Casimir inequalities for a spin-½ Heisenberg strip with three sites, one triangle and one hexagon per cell

Each cell n ∈ ℤ has spins aₙ, bₙ and cₙ of length ½ (ħ = 1), and

H = Σₙ [2 (aₙ·bₙ + aₙ·aₙ₊₁ + bₙ·cₙ₊₁ + cₙ·aₙ₊₂) + aₙ·bₙ₊₁].

Bound the ground-state energy per cell, e, in exact rationals by adding angular momenta.

Bounds and percentage ranges are rounded outwards (lower ends down, upper ends up), but a fraction's decimal after ≈ is rounded to the nearest. The gap and percentages come from the printed bounds.

Averaged over n, let x = ⟨aₙ·bₙ⟩, y = ⟨aₙ·aₙ₊₁⟩, z = ⟨aₙ·bₙ₊₁⟩, u = ⟨bₙ·cₙ₊₁⟩ and v = ⟨cₙ·aₙ₊₂⟩, so that e = 2x + 2y + z + 2u + 2v. A block here is two groups of spins, with one coupling inside each and one between them. The pairs in a group of total length A add up to [A(A + 1) − Σs(s + 1)]/2, and groups of lengths A ≥ B have a scalar product in [−B(A + 1), AB]. A block's lowest level is a linear inequality on the means, and a linear program combines these.

Single bonds give x ≥ −3/4, y ≥ −3/4, z ≥ −3/4, u ≥ −3/4 and v ≥ −3/4, so e ≥ −3/2 − 3/2 − 3/4 − 3/2 − 3/2 = −27/4 = −6.75.

Blocks of three spins:
- (a₁ + a₂ + b₂)² ≥ 3/4 (spin ½ or more) puts its three pairs' sum at or above (3/4 − 3×3/4)/2, so x + y + z ≥ −3/4 (the last optimum had −9/4).
- b₁·(a₁ + c₂) ≥ −½×(1 + 1), so x + u ≥ −1 (was −3/2).
- a₃·(c₁ + b₃) ≥ −½×(1 + 1), so x + v ≥ −1 (was −3/2).
- a₂·(a₁ + a₃) ≥ −½×(1 + 1), so y ≥ −1/2 (was −3/4).
- c₂·(b₁ + a₄) ≥ −½×(1 + 1), so u + v ≥ −1 (was −3/2).
Then e = (x + y + z) + (1/2)(x + u) + (1/2)(x + v) + y + (3/2)(u + v) ≥ −3/4 − 1/2 − 1/2 − 1/2 − 3/2 = −15/4 = −3.75. An optimal point is x = −1/2, y = −1/2, z = 1/4, u = −1/2, v = −1/2.

Blocks of four spins:
- a₂·(a₁ + b₂ + a₃) ≥ −½×(3/2 + 1), so x + 2y ≥ −5/4 (was −3/2).
- a₃·(c₁ + a₂ + b₃) ≥ −½×(3/2 + 1), so x + y + v ≥ −5/4 (was −3/2).
Then e = (1/3)(x + 2y) + (x + y + z) + (1/3)(x + y + v) + (1/3)(x + u) + (5/3)(u + v) ≥ −5/12 − 3/4 − 5/12 − 1/3 − 5/3 = −43/12 ≈ −3.5833. An optimal point is x = −5/12, y = −5/12, z = 1/12, u = −7/12, v = −5/12.

Blocks of five spins:
- a₃·(c₁ + a₂ + b₃ + a₄) ≥ −½×(2 + 1), so x + 2y + v ≥ −3/2 (was −5/3).
Then e = (x + y + z) + (1/2)(x + 2y + v) + (1/2)(x + u) + (3/2)(u + v) ≥ −3/4 − 3/4 − 1/2 − 3/2 = −7/2 = −3.5. An optimal point is x = −1/2, y = −1/4, z = 0, u = −1/2, v = −1/2. Such blocks of six gain nothing in x, y, z, u and v alone.

All two-group blocks of up to six among nine consecutive spins (ordered a₁, b₁, c₁, a₂, …), with 24 unknowns, give e ≥ −3.3444 from 22 inequalities, a separate certificate that is not printed.

From above, take products of blocks in which two groups at full length are coupled to their least total spin. The projection theorem gives the moments, and a bond between blocks has their product. Periods of 1, 2 and 3 cells were searched.
- Single spins, repeated every two cells: point a₁, b₂, c₂ up and b₁, c₁, a₂ down. Then x = −1/4, y = −1/4, z = 1/4, u = −1/4 and v = −1/4, so e ≤ −7/4 = −1.75.
- Pairs, repeated every two cells: couple b₁ with c₂ to a singlet, so that ⟨b₁·c₂⟩ = −3/4; likewise c₁ with a₃; likewise a₂ with b₂. Then x = (0 − 3/4)/2 = −3/8, y = 0, z = 0, u = (−3/4 + 0)/2 = −3/8 and v = (−3/4 + 0)/2 = −3/8, so e ≤ −9/4 = −2.25.
- Up to five spins, repeated every two cells: couple a₁ + c₂ (spin 1) with b₁ to total spin ½, pointing up, so that, for example, ⟨a₁·b₁⟩ = −1/2, ⟨aᶻ₁⟩ = 1/3 and ⟨bᶻ₁⟩ = −1/6; likewise a₂ + c₃ with b₂, pointing down. Then x = −1/2, y = −1/9, z = 1/18, u = −1/2 and v = −1/9, so e ≤ −43/18 ≈ −2.3889.

Numerically, locally translation-invariant density matrices on 11 spins certify e ≥ −3.017 (1 s for the best cluster tried), and a matrix-product state of bond dimension 32 certifies e ≤ −2.898 (3 s). The gap between the rational bounds −3.3444 (from all two-group blocks) and −43/18 is 0.956, about 33% of |e| ≈ 2.898. By the numerical bounds, the rational lower bound's own error is 34 to 47% of that gap.

The matrix-product state has x = −0.308, y = −0.305, z = 0.106, u = −0.571 and v = −0.318 (uncertified). Its excess over −7/2 is the sum of each inequality's slack times its multiplier:

inequality | slack | multiplier | product
x + y + z ≥ −3/4 | 0.243 | 1 | 0.243
x + 2y + v ≥ −3/2 | 0.264 | 1/2 | 0.132
x + u ≥ −1 | 0.121 | 1/2 | 0.061
u + v ≥ −1 | 0.111 | 3/2 | 0.167

These products, from the rounded means, add up to 0.603.

With coupling J on the x, y, u and v bonds, e = Jx + Jy + z + Ju + Jv. Keep to coupled pairs. Other blocks then matter too:
- b₂·(a₁ + c₃) ≥ −½×(1 + 1), so z + u ≥ −1.
- a₃·(c₁ + b₄) ≥ −½×(1 + 1), so z + v ≥ −1.

J | optimal x, y, z, u, v | e ≥
0 to 1/3 | −1/4, 1/4, −3/4, −1/4, −1/4 | −3/4 − (1/2)J
1/3 to 1 | −1/4, 0, −1/2, −1/2, −1/2 | −1/2 − (5/4)J
1 to 4 | −1/2, −1/4, 0, −1/2, −1/2 | −(7/4)J